Onsager's bound for 55 ions in a round harmonic trap

55 classical point ions move in three dimensions: 30 of kind A (charge q = 1, stiffness s = 1) and 25 of kind B (charge q = 1, stiffness s = 8). A pair at distance r has the energy qq′/r, and the trap gives each particle qsρ²/2, where ρ is its distance from the centre. Enclose the lowest energy E₀.

Bounds are rounded outwards (lower ones down, upper ones up). Percentage gaps come from the printed bounds.

Onsager's idea is to smear each charge over a ball of radius a. By Newton's theorem that can only lower the repulsions, and it adds the self-energy 3q²/(5a). The result is a charged fluid, whose energy is convex in its density, so it can't lie below the fluid's equilibrium.

The fluid. A layer that encloses the charge y balances at ρ³ = y/s, and adds (3/2)(sy²)^(1/3) per unit charge, whose integral is 0.9(sy⁵)^(1/3). Stiffer kinds lie inside, with empty gaps between them.
kind | y | ρ | energy
B | 0 to 25 | 0 to 1.462 | 384.74
A | 25 to 55 | 2.924 to 3.803 | 523.52
The total is 908.26.

Smearing also raises a particle's trap energy by (3/10)qsa². The two costs are least at a³ = q/s, when the ball has the fluid's density, and then total 0.9q²/a. The table uses the unrounded a.
kind | a | cost each | cost in all
A | 1 | 0.9 | 27.00
B | 0.5 | 1.8 | 45.00
Subtracting 72.00 gives E₀ ≥ 836.26.

The best of 300 numerical descents gives 836.26 ≤ E₀ ≤ 840.38. Its particles lie at these ρ:
kind | fluid | crystal | 2a | median distance to the nearest particle of any kind
A | 2.92–3.80 | 30 at 3.33 | 2.00 | 2.12
B | 0.00–1.46 | 2 at 0.33, 23 at 1.08–1.15 | 1.00 | 0.80

Overlapping balls account for 5.2% of the gap (uncertified, from unrounded values): 78 BB pairs within 1.00, the closest at 0.66. The rest is the smeared crystal's energy above the fluid's. Relative to the correlation energy, 67.88, by which the crystal undercuts the 908.26 of the fluid, the gap is 6.1%. Other shapes, each at its best size, do no better:
smearing | lower bound | gap
hollow spheres | 832.66 | 11%
Gaussian clouds | 833.82 | 9.7%
balls of one radius, 0.621 | 828.5 | 18%

By the virial theorem the trap holds a third of E₀, so in any ground state its energy is between 278.75 and 280.13.